Testing twelve moments of five fermion modes

The c are fermion operators, and n = c†c. Does any state have these means?
  (a) ⟨n₁⟩ = 0.66, ⟨n₃⟩ = 0.92, ⟨n₄⟩ = 0.48, ⟨n₅⟩ = 0.76, ⟨n₁n₂⟩ = 0.2, ⟨n₃n₅⟩ = 0.72, ⟨n₄n₅⟩ = 0.2, ⟨c†₃c₄⟩ = −0.08, ⟨n₅c†₃c₄⟩ = 0.1, ⟨c†₁c†₃c₅c₂⟩ = 0, ⟨c†₁c†₅c₃c₂⟩ = −0.3, ⟨c†₁c†₅c₄c₂⟩ = 0.12
  (b) ⟨n₁⟩ = 0.72, ⟨n₃⟩ = 0.84, ⟨n₄⟩ = 0.8, ⟨n₅⟩ = 0.18, ⟨n₁n₂⟩ = 0.18, ⟨n₃n₅⟩ = 0.06, ⟨n₄n₅⟩ = 0.18, ⟨c†₃c₄⟩ = −0.02, ⟨n₅c†₃c₄⟩ = 0.08, ⟨c†₁c†₃c₅c₂⟩ = −0.16, ⟨c†₁c†₅c₃c₂⟩ = −0.34, ⟨c†₁c†₅c₄c₂⟩ = 0.48
  (c) ⟨n₁⟩ = 0.1, ⟨n₃⟩ = 0.45, ⟨n₄⟩ = 0.5, ⟨n₅⟩ = 0.7, ⟨n₁n₂⟩ = 0, ⟨n₃n₅⟩ = 0.05, ⟨n₄n₅⟩ = 0.2, ⟨c†₃c₄⟩ = 0, ⟨n₅c†₃c₄⟩ = 0.3, ⟨c†₁c†₃c₅c₂⟩ = 0, ⟨c†₁c†₅c₃c₂⟩ = −0.2, ⟨c†₁c†₅c₄c₂⟩ = 0.05
  (d) ⟨n₁⟩ = 0.26, ⟨n₃⟩ = 0.96, ⟨n₄⟩ = 0.88, ⟨n₅⟩ = 0.92, ⟨n₁n₂⟩ = 0.08, ⟨n₃n₅⟩ = 0.72, ⟨n₄n₅⟩ = 0.6, ⟨c†₃c₄⟩ = 0.08, ⟨n₅c†₃c₄⟩ = 0.18, ⟨c†₁c†₃c₅c₂⟩ = −0.08, ⟨c†₁c†₅c₃c₂⟩ = −0.2, ⟨c†₁c†₅c₄c₂⟩ = 0.2

(a) For A = x₁·c†₂c₁ + x₂·c†₃c₅ + x₃·c†₅c₃ + x₄·c†₅c₄ with real x, every state has ⟨A†A⟩ = xᵀMx ≥ 0 (the G condition). Here Mᵢⱼ is the real part of ⟨Oᵢ†Oⱼ⟩, for the operators O in A. The given means are real, so the adjoint of each operator has the same mean:
  M₁₁ = ⟨n₁⟩ − ⟨n₁n₂⟩; M₁₂ = ⟨c†₁c†₃c₅c₂⟩; M₁₃ = ⟨c†₁c†₅c₃c₂⟩; M₁₄ = ⟨c†₁c†₅c₄c₂⟩
  M₂₂ = ⟨n₅⟩ − ⟨n₃n₅⟩; M₂₃ = 0; M₂₄ = 0
  M₃₃ = ⟨n₃⟩ − ⟨n₃n₅⟩; M₃₄ = ⟨c†₃c₄⟩ − ⟨n₅c†₃c₄⟩
  M₄₄ = ⟨n₄⟩ − ⟨n₄n₅⟩
With the given numbers, M = [[0.46, 0, −0.3, 0.12], [0, 0.04, 0, 0], [−0.3, 0, 0.2, −0.18], [0.12, 0, −0.18, 0.28]]. No principal 2 × 2 minor is negative. Completing squares,
  50xᵀMx = 2x₂² + (1/10)(−15x₁ + 10x₃ − 9x₄)² + (1/2)(x₁ − 15x₄)² − (533/5)x₄².

The squared forms are independent, so a negative coefficient makes xᵀMx negative for some x, and no state has these means. For example, A = c†₂c₁ + 2c†₅c₃ + c†₅c₄ demands ⟨n₁⟩ + 4⟨n₃⟩ + ⟨n₄⟩ + 4⟨c†₃c₄⟩ − ⟨n₁n₂⟩ − 4⟨n₃n₅⟩ − ⟨n₄n₅⟩ − 4⟨n₅c†₃c₄⟩ + 4⟨c†₁c†₅c₃c₂⟩ + 2⟨c†₁c†₅c₄c₂⟩ ≥ 0, but 0.66 + 4·0.92 + 0.48 + 4·(−0.08) − 0.2 − 4·0.72 − 0.2 − 4·0.1 + 4·(−0.3) + 2·0.12 = −0.14.

(b) With the given numbers, M = [[0.54, −0.16, −0.34, 0.48], [−0.16, 0.12, 0, 0], [−0.34, 0, 0.78, −0.1], [0.48, 0, −0.1, 0.62]]. Completing squares,
  50xᵀMx = (2/3)(−4x₁ + 3x₂)² + (1/31)(24x₁ − 5x₃ + 31x₄)² + (37/992)(−11x₁ + 32x₃)² − (649/96)x₁².

No state has these means: A = 2c†₂c₁ + 2c†₃c₅ + c†₅c₃ − c†₅c₄ demands 4⟨n₁⟩ + ⟨n₃⟩ + ⟨n₄⟩ + 4⟨n₅⟩ − 2⟨c†₃c₄⟩ − 4⟨n₁n₂⟩ − 5⟨n₃n₅⟩ − ⟨n₄n₅⟩ + 2⟨n₅c†₃c₄⟩ + 8⟨c†₁c†₃c₅c₂⟩ + 4⟨c†₁c†₅c₃c₂⟩ − 4⟨c†₁c†₅c₄c₂⟩ ≥ 0, but 4·0.72 + 0.84 + 0.8 + 4·0.18 − 2·(−0.02) − 4·0.18 − 5·0.06 − 0.18 + 2·0.08 + 8·(−0.16) + 4·(−0.34) − 4·0.48 = −0.32.

(c) With the given numbers, M = [[0.1, 0, −0.2, 0.05], [0, 0.65, 0, 0], [−0.2, 0, 0.4, −0.3], [0.05, 0, −0.3, 0.3]]. Completing squares,
  20xᵀMx = 13x₂² + (1/2)(2x₁ − 4x₃ + x₄)² + (1/22)(−8x₃ + 11x₄)² − (32/11)x₃².

No state has these means: A = c†₂c₁ + c†₅c₃ + c†₅c₄ demands ⟨n₁⟩ + ⟨n₃⟩ + ⟨n₄⟩ + 2⟨c†₃c₄⟩ − ⟨n₁n₂⟩ − ⟨n₃n₅⟩ − ⟨n₄n₅⟩ − 2⟨n₅c†₃c₄⟩ + 2⟨c†₁c†₅c₃c₂⟩ + 2⟨c†₁c†₅c₄c₂⟩ ≥ 0, but 0.1 + 0.45 + 0.5 − 0.05 − 0.2 − 2·0.3 + 2·(−0.2) + 2·0.05 = −0.1.

(d) With the given numbers, M = [[0.18, −0.08, −0.2, 0.2], [−0.08, 0.2, 0, 0], [−0.2, 0, 0.24, −0.1], [0.2, 0, −0.1, 0.28]]. Completing squares,
  50xᵀMx = (2/5)(−2x₁ + 5x₂)² + (1/12)(−10x₁ + 12x₃ − 5x₄)² + (1/1716)(70x₁ + 143x₄)² − (2709/715)x₁².

No state has these means: A = 2c†₂c₁ + c†₅c₃ − c†₅c₄ demands 4⟨n₁⟩ + ⟨n₃⟩ + ⟨n₄⟩ − 2⟨c†₃c₄⟩ − 4⟨n₁n₂⟩ − ⟨n₃n₅⟩ − ⟨n₄n₅⟩ + 2⟨n₅c†₃c₄⟩ + 4⟨c†₁c†₅c₃c₂⟩ − 4⟨c†₁c†₅c₄c₂⟩ ≥ 0, but 4·0.26 + 0.96 + 0.88 − 2·0.08 − 4·0.08 − 0.72 − 0.6 + 2·0.18 + 4·(−0.2) − 4·0.2 = −0.16.